Delsarte–Yudin and Cohn–Woo three-point bounds for 46 particles on the sphere S³ with the Gaussian core exp(−3r²)

N = 46 classical particles lie on the unit sphere in ℝ⁴, and r is the chord between two. The energy E sums exp(−3r²) over all 1035 pairs, and E₀ is its minimum.

Bounds are rounded outwards (lower ones down, upper ones up). The percentages that pairs and triples leave or close come from the printed bounds.

With t = x·y = 1 − r²/2, a pair has f(t) = exp(6t − 6). The zonal polynomials of S³ are P₁ = t, P₂ = (4t² − 1)/3, P₃ = 2t³ − t, P₄ = (16t⁴ − 12t² + 1)/5, P₅ = (16t⁵ − 16t³ + 3t)/3, P₆ = (64t⁶ − 80t⁴ + 24t² − 1)/7, … By the addition theorem, each structure factor S_k = 1 + (1/23) Σ_pairs P_k(t) is a sum of squares. For h = Σ c_k P_k,
E = 1058 c₀ − 23 h(1) + Σ_pairs (f − h) + 23 Σ_(k≥1) c_k S_k,
so E₀ ≥ 1058 c₀ − 23 h(1) if h ≤ f and c₁, c₂, … ≥ 0.

Where should h touch f? The uniform moments are ⟨t^j⟩ = 0, 1/4, 0, 1/8, 0, 5/64, 0, 7/128, … If S₁ to S_m vanished, a particle's 45 partners would have Σ t^j = 46⟨t^j⟩ − 1 = −1, 21/2, −1, 19/4, −1, 83/32, −1, 97/64, … up to j = m. Rule m, the Gauss or Radau quadrature for these sums, puts w partners at each root t of a polynomial. As f's derivatives are nonnegative, its Hermite interpolant there is an h ≤ f. Each has c_k ≥ 0, and proves E₀ ≥ 23 Σ w f. The last column is the rule's own 1 + Σ w P_(m+1)(t), which no real configuration can make negative. All entries are calculated from the unrounded t and w.
m | polynomial | t (w) | f(t) | lower bound | S_(m+1)
1 | 45t + 1 | −0.022 (45) | 0.002169 | 2.2 | −14
2 | (t + 1)(88t − 19) | −1 (8.81), 0.216 (36.19) | 6.144×10⁻⁶, 0.009054 | 7.5 | −15
3 | 82t² + 6t − 19 | −0.519 (21.83), 0.446 (23.17) | 0.0001099, 0.03604 | 19.2 | −7.2
4 | (t + 1)(114t² − 26t − 19) | −1 (3.04), −0.310 (24.22), 0.538 (17.74) | 6.144×10⁻⁶, 0.0003862, 0.06250 | 25.72 | −7.0
5 | 32t³ + 6t² − 14t − 1 | −0.729 (10.32), −0.070 (21.55), 0.612 (13.13) | 3.125×10⁻⁵, 0.001628, 0.09720 | 30.17 | −3.3
6 | (t + 1)(208t³ − 18t² − 78t + 3) | −1 (1.27), −0.590 (13.1), 0.038 (19.25), 0.638 (11.38) | 6.144×10⁻⁶, 7.182×10⁻⁵, 0.003119, 0.1143 | 31.311 | −1.7
7 | 128t⁴ + 80t³ − 66t² − 30t + 3 | −0.873 (3.7), −0.484 (12.92), 0.086 (17.57), 0.647 (10.81) | 1.318×10⁻⁵, 0.0001355, 0.004146, 0.1199 | 31.524 | 2.9
At m = 8, the rule has a root outside (−1, 1). Rule 7 has S₉ = 5.4, S₁₀ = −1.5, S₁₁ = −1.4, S₁₂ = 1.8, S₁₃ = 0.60. Imposing S_k ≥ 0 up to k = 24 gives 31.569.

For an explicit h of degree 5, round the nodes to −0.7, −0.7, −0.1, −0.1, 0.6, 0.6 (doubled where h is tangent). Calculated unrounded and shown to 5 decimals, f's divided differences are
order 0: 0.00004, 0.00004, 0.00136, 0.00136, 0.09072, 0.09072
order 1: 0.00022, 0.00221, 0.00816, 0.12765, 0.54431
order 2: 0.0033, 0.00993, 0.1707, 0.59522
order 3: 0.01104, 0.12367, 0.60645
order 4: 0.08664, 0.37137
order 5: 0.21902
h = 0.00004 + 0.00022(t + 0.7) + 0.0033(t + 0.7)² + 0.01104(t + 0.7)²(t + 0.1) + 0.08664(t + 0.7)²(t + 0.1)² + 0.21902(t + 0.7)²(t + 0.1)²(t − 0.6)
= 0.00213 + 0.00786t + 0.00947t² + 0.11024t³ + 0.30566t⁴ + 0.21902t⁵
= 0.04271 + 0.13143 P₁ + 0.17904 P₂ + 0.16463 P₃ + 0.09552 P₄ + 0.04107 P₅.
Here f − h = (t + 0.7)²(t + 0.1)²(t − 0.6)² f⁽⁶⁾(ξ)/720 ≥ 0, h(1) = 0.6544 and E₀ ≥ 30.1.

Could real particles follow rule 7? Call its shells A, B, C, D. The polynomials ℓ_a = Σ ℓ_ak P_k that are 1 on shell a and 0 on the others are 0.0621 − 0.3548 P₁ + 0.3286 P₂ − 0.8837 P₃, 0.3335 − 0.3343 P₁ + 0.421 P₂ + 1.9962 P₃, 0.3122 − 0.1478 P₁ − 1.7392 P₂ − 1.6314 P₃, 0.2923 + 0.8369 P₁ + 0.9897 P₂ + 0.5189 P₃. Sums of their products would be uniform averages, so a pair in shell c, at t, would carry 46 Σ ℓ_ak ℓ_bk P_k(t)/n_k − ℓ_a(1)δ_bc − ℓ_b(1)δ_ac triangles with the other sides a and b, where n_k = 1, 4, 9, 16 counts harmonics. The table uses the unrounded t and ℓ, and takes each triangle on one of its sides.
ab on c | Gram determinant | count
AA on A | −2.616 | −0.04
AB on A | −1.497 | 0.147
AC on A | −0.4 | −0.317
AD on A | 0.043 | 2.914
BB on A | −0.641 | −0.625
BC on A | 0.069 | 6.019
BD on A | 0.132 | 7.384
CC on A | 0.211 | 11.317
CD on A | −0.284 | 0.547
DD on A | −1.328 | −0.039
BB on B | 0.069 | 2.588
BC on B | 0.564 | 5.39
BD on B | 0.416 | 4.126
CC on B | 0.744 | 6.011
CD on B | 0.286 | 4.441
DD on B | −0.476 | 0.124
CC on C | 0.979 | 5.268
CD on C | 0.577 | 4.489
DD on C | 0.228 | 2.935
DD on D | 0.287 | 4.901
The count is negative for AA on A, AC on A, BB on A and DD on A. The count is positive, although a negative determinant forbids the triangle, for AB on A, CD on A and DD on B.

For three distinct particles x, y, z let u = x·y, v = x·z, p = y·z − uv and q = (1 − u²)(1 − v²). The zonal polynomials of the azimuths about x become Q₀ = 1, Q₁ = p, Q₂ = (3p² − q)/2, Q₃ = (5p³ − 3pq)/2, Q₄ = (35p⁴ − 30p²q + 3q²)/8, Q₅ = (63p⁵ − 70p³q + 15pq²)/8, … Averaged over triples, M_k[i, j] = 44⟨u^i v^j Q_k⟩ + ⟨u^(i+j) (1 − u²)^k⟩ is positive semidefinite, by the same addition theorem, and the Gram determinant requires q ≥ p². A semidefinite program adds this up to total degree D, and interval arithmetic verifies its bound.
D | moments | nearest shells t (w) with w > 0.06, uncertified | lower bound | seconds
14 | 146 | …, −0.59 (4.8), −0.51 (6.1), −0.14 (7.6), 0.14 (12.9), 0.65 (10.5) | no gain | 3.6
16 | 203 | …, −0.93 (1.4), −0.58 (12.3), −0.13 (8.1), 0.14 (12.3), 0.65 (10.7) | 31.582 | 10
At D = 16 the partners aren't all resolved into sharp shells. Each t is a group's mean, and the rms spread about the means is 0.06.

The best of 1000 numerical descents has, numerically, 10 kinds of site, with t from −1 to 0.756. Its verified energy gives 31.582 ≤ E₀ ≤ 31.730. Random positions average 52.46, so the correlation energy (the amount that the upper bound saves) is 20.73. Pairs alone leave 0.78% of the correlation energy. Triples close 0% of that at D = 14 and 8.1% at D = 16, leaving 0.71%.

At D = 16 the gain over pairs (uncertified) falls to 27% without M₁, 39% without M₂ and 50% without M₃. It stays above 95% without any one of q ≥ p², M₀, M₄ and M₅. These tests don't cover the other constraints. S₁ to S₁₀ are 0, 0, 0, 0, 0, 0.00021, 0.00065, 3.8, 2.9, 0 in the relaxed optimum (where 0 means under 10⁻⁴) and 0, 0.00028, 0, 0.0062, 0, 0.037, 0, 5.0, 0, 1.6 in the trial. On the trial, the certificate's slack comes from penalized triangles (55%), the S_k (15%), M₂ (9%), M₄ (9%), M₃ (6%) and smaller terms (6%).